Closed-form bounds for a C₁₂H₁₂ hydrocarbon with one square in the Hubbard model

The molecule is C₁₂H₁₂, with the SMILES C=CC=CC=CC=C1C=CC1=C. Its 12 carbons, numbered in that order, have one π orbital each, and the 12 bonds are 1–2–…–12 and 8–11. The Hamiltonian is H = −t Σ hᵢⱼ + U Σ nᵢ↑nᵢ↓, where hᵢⱼ = Σσ (c†ᵢσ cⱼσ + h.c.) hops along a bond. Here t = 1 and U = 8, so energies are in units of t.

We bracket E₀, the lowest energy of this finite lattice model with 12 π electrons, from the bond graph and its spectrum. Working figures are rounded, while bounds come from interval arithmetic.

Bounds are rounded outwards (lower ones down, upper ones up), and working figures to the nearest. Gaps and percentages come from the printed bounds, and a percentage after “at least” is rounded down.

The graph is bipartite, with the six atoms 1, 3, 5, 7, 9 and 11 on one sublattice and six on the other, so by Lieb's theorem the ground state has spin 0. Its adjacency matrix A has no zero eigenvalues, and the eigenvalues are ±x, where y = x² solves y⁶ − 12y⁵ + 50y⁴ − 88y³ + 64y² − 17y + 1 = 0. So x = 2.28968, 1.83753, 1.43618, 0.90999, 0.63984 and 0.28423. Dropping the repulsion gives E₀ ≥ −2Σx ≥ −14.795.

Langer and Mattis's bound splits H − 24 by spin, into two copies of Tσ + 2Σsᵢ(nᵢσ − ½), where Tσ is one spin's hopping and sᵢ = 2nᵢ,−σ − 1 = ±1 is conserved. With s the diagonal matrix of those signs, each is at least −½tr√(A² + 4 − 2(As + sA)). Changing sign on one sublattice reverses only the last term, so by concavity it can be dropped:
E₀ ≥ 24 − tr√(A² + 4) ≈ 24 − 2(3.0402 + 2.7160 + 2.4622 + 2.1973 + 2.0999 + 2.0201) = −5.0714, and the certified bound is E₀ ≥ −5.072.

Counting closed walks avoids the eigenvalues. From tr A² = 24, Jensen's inequality gives E₀ ≥ 24 − 12√(2 + 4) ≥ −5.394. The graph has 12 bonds, 14 two-bond paths, 16 three-bond paths, two three-armed stars, one 4-cycle and two tailed 4-cycles, so tr A⁴ = 2×12 + 4×14 + 8×1 = 88 and tr A⁶ = 2×12 + 12×14 + 6×16 + 12×2 + 48×1 + 12×2 = 384. The Gauss rule with these moments of y = x² has nodes at the roots of 15y² − 78y + 46, 0.6782 and 4.5218, with weights 7.8732 and 4.1268. It can only overestimate √(y + 4), whose fourth derivative is negative, so E₀ ≥ −5.077, which recovers 98% of the 0.322 that Jensen lost.

For upper bounds, let the two spins fill the negative levels of −A with opposite staggered potentials ±Δ. At Δ = 3.8, with ω = √(x² + Δ²), each eigenvalue ±x contributes −x²/ω to the hopping energy and Δ/ω to the total staggered moment.

x | eigenvalues | ω | x²/ω | Δ/ω
2.28968 | 2 | 4.43651 | 1.18170 | 0.85653
1.83753 | 2 | 4.22096 | 0.79994 | 0.90027
1.43618 | 2 | 4.06234 | 0.50774 | 0.93542
0.90999 | 2 | 3.90744 | 0.21192 | 0.97250
0.63984 | 2 | 3.85349 | 0.10624 | 0.98612
0.28423 | 2 | 3.81062 | 0.02120 | 0.99721

The hopping energy is −5.65748, and the moment per atom is m = 0.941342. Each atom's double occupancy is (1 − mᵢ²)/4, and uneven moments only lower the total, so this spin-density wave's repulsion is at most 24(1 − m²) ≈ 2.73301, and E₀ ≤ −2.924. A self-consistent unrestricted determinant reaches −2.930, with |n↑ − n↓| = 0.97 (1, 12), 0.94 (2, 3, 4, 5, 6, 7, 9, 10) and 0.91 (8, 11) on the atoms in brackets.

A product of singlets puts the two-electron ground state on 1–2, 3–4, 5–6, 7–8, 9–10 and 11–12 (4 − √20 = −0.4721 each). The other six bonds average to zero, so E₀ ≤ −2.832.

With the unrestricted determinant, −5.072 ≤ E₀ ≤ −2.930, a gap of 73% of that state's binding energy from separate atoms. A Lanczos vector over 853,776 determinants reaches −3.895, so at least 45% of that gap is on the upper side. Redoing the closed-form constructions at other U, with Δ retuned (to 0, the free determinant, for U ≤ 1), gives:

U | E₀ ≥ | ≤ spin-density wave | ≤ product of singlets | gap to the best of these
0.5 | −13.415 | −13.294 | −10.593 | 0.91%
1 | −12.250 | −11.794 | −9.369 | 3.9%
2 | −10.389 | −8.910 | −7.416 | 17%
4 | −7.839 | −5.458 | −4.970 | 44%
16 | −2.849 | −1.490 | −1.477 | 91%